Effective mass along ∇z from the ground state's density, in a triclinic lattice with space group P1

In the infinite continuum, H = −∇² + (∇²√ρ)/√ρ has ground state √ρ, where

ρ = 1 + 0.1 C₁ − 0.3 C₂ + 0.2 C₃ − 0.2 C₄
C₁ = cos x
C₂ = cos y
C₃ = cos z
C₄ = sin(x − y)

The coordinates are the phases of the reciprocal basis vectors, in which ∇² = ∂x² + 0.5∂x∂y + 0.25∂x∂z + 1.25∂y² + 0.75∂y∂z + 1.5∂z². For small k along ∇z the lowest band is φ|k|². Bound φ = m/m*, which is also a mean-field condensate's superfluid fraction at this density.

Bounds are rounded outwards (lower ones down, upper ones up). Percentages come from the printed numbers.

For periodic u, the state √ρ exp(iκ(z + u)) has energy κ²J, where J = ⟨ρ|∇(z + u)|²⟩ is a mean over the cell. The best u is exact to order κ², so φ = min J/1.5. Subdividing the cell proves 0.26 ≤ ρ ≤ 1.74, so φ ≥ 0.26. By Cauchy–Schwarz, any conserved current also gives a lower bound. A uniform one gives φ ≥ 1/⟨1/ρ⟩ ≥ 0.89. At fixed z, ρ averages to 1 + 0.2 cos z, so the best u(z) gives the harmonic mean of that, φ ≤ 0.980.

Any u has a residual r = ∇·ρ∇(z + u), and correcting it would lower J by exactly ⟨r (−∇·ρ∇)⁻¹ r⟩. Replacing ρ there by its extremes puts the minimum between J − R/0.26 and J − R/1.74, where R = ⟨r (−∇²)⁻¹ r⟩. These 20 waves are needed, with −∇²f = tf:

wave | t | mean square
f₁ = sin x | 1 | 1/2
f₂ = sin y | 1.25 | 1/2
f₃ = sin z | 1.5 | 1/2
f₄ = cos(x − y) | 1.75 | 1/2
f₅ = cos x | 1 | 1/2
f₆ = cos y | 1.25 | 1/2
f₇ = sin(x − y) | 1.75 | 1/2
f₈ = sin(y − z) | 2 | 1/2
f₉ = sin(x − z) | 2.25 | 1/2
f₁₀ = sin(x + y) | 2.75 | 1/2
f₁₁ = sin(x + z) | 2.75 | 1/2
f₁₂ = cos(x − y + z) | 2.75 | 1/2
f₁₃ = sin(y + z) | 3.5 | 1/2
f₁₄ = cos(x − y − z) | 3.75 | 1/2
f₁₅ = sin 2x | 4 | 1/2
f₁₆ = cos(2x − y) | 4.25 | 1/2
f₁₇ = cos(x − 2y) | 5 | 1/2
f₁₈ = sin 2y | 5 | 1/2
f₁₉ = sin 2z | 6 | 1/2
f₂₀ = sin(2x − 2y) | 7 | 1/2

∇z·∇C₁ = −0.125 f₁, ∇z·∇C₂ = −0.375 f₂, ∇z·∇C₃ = −1.5 f₃ and ∇z·∇C₄ = −0.25 f₄. So u = 0 has r = −0.0125 f₁ + 0.1125 f₂ − 0.3 f₃ + 0.05 f₄ and R = 0.0125²×(1/2)/1 + 0.1125²×(1/2)/1.25 + 0.3²×(1/2)/1.5 + 0.05²×(1/2)/1.75 ≈ 0.03585, giving 0.908 ≤ φ ≤ 0.987. Next vary u in f₁, f₂, f₃ and f₄.

−∇·(C₁∇f₁) = f₁₅
−∇·(C₂∇f₁) = (3/8) f₇ + (5/8) f₁₀
−∇·(C₃∇f₁) = (7/16) f₉ + (9/16) f₁₁
−∇·(C₄∇f₁) = (1/8) f₆ − (7/8) f₁₆
−∇·(C₁∇f₂) = −(1/2) f₇ + (3/4) f₁₀
−∇·(C₂∇f₂) = (5/4) f₁₈
−∇·(C₃∇f₂) = (7/16) f₈ + (13/16) f₁₃
−∇·(C₄∇f₂) = −(1/8) f₅ + (9/8) f₁₇
−∇·(C₁∇f₃) = −(11/16) f₉ + (13/16) f₁₁
−∇·(C₂∇f₃) = −(9/16) f₈ + (15/16) f₁₃
−∇·(C₃∇f₃) = (3/2) f₁₉
−∇·(C₄∇f₃) = −(5/8) f₁₂ + (7/8) f₁₄
−∇·(C₁∇f₄) = (1/2) f₆ + (5/4) f₁₆
−∇·(C₂∇f₄) = (3/8) f₅ + (11/8) f₁₇
−∇·(C₃∇f₄) = (3/4) f₁₂ + f₁₄
−∇·(C₄∇f₄) = (7/4) f₂₀

With coefficients c₁, c₂, c₃ and c₄, J = 1.5 + 0.0125 c₁ − 0.1125 c₂ + 0.3 c₃ − 0.05 c₄ + 0.5 c₁² + 0.625 c₂² + 0.75 c₃² + 0.875 c₄². Near its minimum, u = −0.01 f₁ + 0.09 f₂ − 0.2 f₃ + 0.03 f₄ has J ≈ 1.46415 and
r = −0.0025 f₁ − 0.0025 f₄ + 0.001125 f₅ − 0.00175 f₆ + 0.003375 f₇ + 0.025875 f₈ − 0.012875 f₉ − 0.008625 f₁₀ + 0.017375 f₁₁ + 0.0205 f₁₂ − 0.070875 f₁₃ − 0.041 f₁₄ + 0.001 f₁₅ − 0.002 f₁₆ + 0.032625 f₁₇ + 0.03375 f₁₈ + 0.06 f₁₉ + 0.0105 f₂₀.
Then R ≈ 0.00183 (its largest parts being 39% from f₁₃, 16% from f₁₉ and 12% from f₁₄), so 0.9714 ≤ φ ≤ 0.9754. The best u has the symmetry of ∇z·∇ρ, and all such waves up to a cutoff give:

symmetrized waves in u | J/1.5 ≤ | φ ≥ | φ ≤ | width/(1 − φ) | time
8 with t ≤ 1.75 | 0.9761 | 0.9714 | 0.9754 | 16% | 2 ms
20 with t ≤ 3.25 | 0.9759 | 0.9719 | 0.9753 | 13% | 2 ms
50 with t ≤ 6 | 0.97479 | 0.97441 | 0.97473 | 1.3% | 4 ms
112 with t ≤ 10.5 | 0.974686 | 0.974608 | 0.974675 | 0.26% | 4 ms
248 with t ≤ 18 | 0.9746609 | 0.9746536 | 0.9746599 | 0.025% | 12 ms
464 with t ≤ 27.25 | 0.97465858 | 0.97465765 | 0.97465845 | 0.0032% | 22 ms

So 1.02600044 ≤ m*/m ≤ 1.02600129. Second order in ρ − 1 gives 1 − 0.03585/1.5, which is provably too high, by about 5.7% of 1 − φ. Along ∇x, φ lies in [0.9854, 0.9855], so that direction is lighter. Along ∇y, φ lies in [0.9405, 0.9406], so that direction is heavier.

Changing the modulation gives:

ρ | second order | certified φ
1 + 0.05 C₁ − 0.15 C₂ + 0.1 C₃ − 0.1 C₄ | 0.9940 | [0.9939, 0.9940]
1 − 0.3 C₂ + 0.2 C₃ − 0.2 C₄ | 0.9761 | [0.9748, 0.9749]
1 + 0.1 C₁ + 0.2 C₃ − 0.2 C₄ | 0.9795 | [0.9789, 0.9790]
1 + 0.1 C₁ − 0.3 C₂ − 0.2 C₄ | 0.9961 | [0.9959, 0.9960]
1 + 0.1 C₁ − 0.3 C₂ + 0.2 C₃ | 0.9766 | [0.9755, 0.9756]